Second-order bounds on the local spin of Ga in triplet Ga₂

Ga₂ has a bond of 2.74 Å along z. Ĥ is the Coulomb Hamiltonian of 6 electrons (56 more are frozen) in 8 orbitals: 7σg² 7σu² 8σg¹ 4πu¹ of Hartree–Fock (ROHF) in cc-pVTZ, and the 4 virtual combinations closest to the STO-3G space. Its rounded integrals define a finite-basis problem, not the continuum one. Energies are in Eh, with totals counted from E(ROHF) = −3846.545 Eh. The spin-averaged Fock levels are 7σg −0.498, 7σu −0.369, 8σg −0.100, 4πu −0.088/0.082, 4πg 0.151/0.160 and 8σu 0.301. Percentages are uncertified weights of vectors in excitations i → a of the ROHF determinant (only the largest are listed).

ψ is the lowest of 192 ³B₂u states (in D₂h), and A is the local spin of Ga, S² of the electrons in its valence atomic orbitals, averaged over the 2 such atoms. Operators are projected on these states. Atomic orbitals are the valence STO-3G functions, projected on the active orbitals and Löwdin-orthogonalized. Enclose ⟨A⟩ in ψ with a width quadratic in the error of the trial states φ: Ritz vectors in the Hartree–Fock determinant's Krylov spaces. A sharp floor under the second level may be used. Bounds are rounded outwards. Widths are taken from the printed bounds; other table entries, intermediate steps and diagnostics use unrounded values.

As exceptions, shares of the width and ratios quoted in the text come from the printed numbers. The bound s on the sine of φ's angle to ψ is rounded up.

On the ³B₂u states, verified factorizations give A₋ = 0.75 ≤ A ≤ A₊ = 4. The second ³B₂u level (55% 7σg → 8σg), rounded down, is β = 0.170. A verified Cholesky factorization of Ĥ − β plus a rank-one term proves that only ψ lies below it (this step needs the whole matrix, and is not timed below). Let E and a be the means in φ, r = (Ĥ − E)φ, σ = ‖r‖ and f = (A − a)φ. By Temple and Eckart, the sine of φ's angle to ψ is at most s = σ/√(σ² + (β − E)²).

For x ⊥ φ, subtracting [Ĥ, |x⟩⟨φ| − |φ⟩⟨x|] from A leaves ⟨A⟩ unchanged since ψ is an eigenstate (the hypervirial theorem). In φ, the mean becomes a′ = a − 2⟨r, x⟩ and the spread ρ = ‖f − Kx‖, where K is Ĥ − E projected off φ. Splitting ψ along and across φ then puts ⟨A⟩ between a′ ∓ 2sρ + s²(A∓ − a′ ∓ 2σ‖x‖), and solving Kx ≈ f removes the term linear in s.

Krylov 6 has E = −0.0494 and σ = 0.004540, so s = 0.004540/√(0.004540² + 0.2194²) ≈ 0.0207. It has a = 0.96879, ‖f‖ = 0.3876 and ⟨r, f⟩ = −0.000559. On f, K has mean 0.43777 and root mean square 0.51367, so the best multiple is x = (0.43777/0.51367²) f = 1.66 f, with ρ = 0.3876×√(1 − (0.43777/0.51367)²) ≈ 0.203. With x minimizing ρ among m vectors f, Kf, …:
m | ms | ρ | ‖x‖ | a′ | 2sρ | lower | upper
0 | – | 0.388 | 0 | 0.96879 | 0.0160 | 0.952 | 0.987
1 | 0.4 | 0.203 | 0.643 | 0.97064 | 0.00839 | 0.962 | 0.981
2 | 1 | 0.104 | 1.06 | 0.97280 | 0.00429 | 0.9684 | 0.9784
4 | 2 | 0.0214 | 1.31 | 0.97401 | 0.000884 | 0.9730 | 0.9762
8 | 2 | 0.000786 | 1.34 | 0.97409 | 3.25×10⁻⁵ | 0.9739 | 0.9755
16 | 3 | 2.40×10⁻⁶ | 1.34 | 0.97410 | 9.92×10⁻⁸ | 0.9739 | 0.9754

At m = 8 the bounds are 0.97409 − 3.25×10⁻⁵ − 0.000428×(0.224 + 0.012) and 0.97409 + 3.25×10⁻⁵ + 0.000428×(3.026 + 0.012). The two terms in ρ are then 4.1% of the width, against 91% at m = 0. The last x is 44% 7σg → 8σg, 16% 7σu 4πu → 8σg 4πg and 12% 7σu → 8σu, and its largest contributions to a′ − a are 0.0027 (7σg → 8σg), 0.0012 (8σg 4πu → 4πg 8σu) and 0.00080 (7σu 4πu → 8σg 4πg).

Diagonalization gives 0.974139, from which these errors are counted. Each row uses the first m within 15% of its best width (before clipping to A's range), and the last column divides its width by 0.0194, the distance from ROHF's 0.9547 to the uncertified true 0.9741 (A₋ or A₊ marks a bound no better than that):
φ | dimension | σ | s | error of a | of the last a′ | width at m = 0 | m used | lower | upper | relative width
ROHF | 1 | 0.178 | 0.724 | −0.019 | 0.0049 | 2.4 | 1 | A₋ | 3.0 | 120
Krylov 2 | 2 | 0.0619 | 0.278 | −0.013 | −0.0017 | 0.65 | 4 | 0.92 | 1.23 | 16
Krylov 4 | 4 | 0.0125 | 0.0571 | −0.014 | −0.00044 | 0.098 | 8 | 0.972 | 0.984 | 0.62
Krylov 6 | 6 | 0.00454 | 0.0207 | −0.0054 | −4.4×10⁻⁵ | 0.035 | 8 | 0.9739 | 0.9755 | 0.082
Krylov 8 | 8 | 0.00119 | 0.00542 | −0.00090 | −2.4×10⁻⁶ | 0.0087 | 16 | 0.974130 | 0.974226 | 0.0049

From Krylov 2 to Krylov 8, s falls 51-fold, the plain width 75-fold and the corrected one 3200-fold. The ROHF value, 0.9547037, is first excluded by Krylov 4, and Krylov 8 proves that correlation in this space raises ⟨A⟩ by 0.019426 to 0.019523.

Changing Ga–Ga from 2.74 Å, with new orbitals, Krylov 8 gives:
Ga–Ga | ROHF | range | s | m | ρ | a′ | lower | upper
2.40 Å | 1.017 | [0.75, 4] | 0.0047 | 16 | 4.6×10⁻⁶ | 1.048641 | 1.048634 | 1.048706
3.20 Å | 0.905 | [0.75, 4] | 0.0067 | 8 | 0.00064 | 0.89687 | 0.89684 | 0.89702
3.70 Å | 0.884 | [0.75, 4] | 0.0048 | 16 | 1.1×10⁻⁶ | 0.847860 | 0.847857 | 0.847933
4.40 Å | 0.877 | [0.75, 4] | 0.0074 | 8 | 0.00056 | 0.81650 | 0.81648 | 0.81669

So ⟨A⟩ falls at each step from 2.40 Å to 4.40 Å.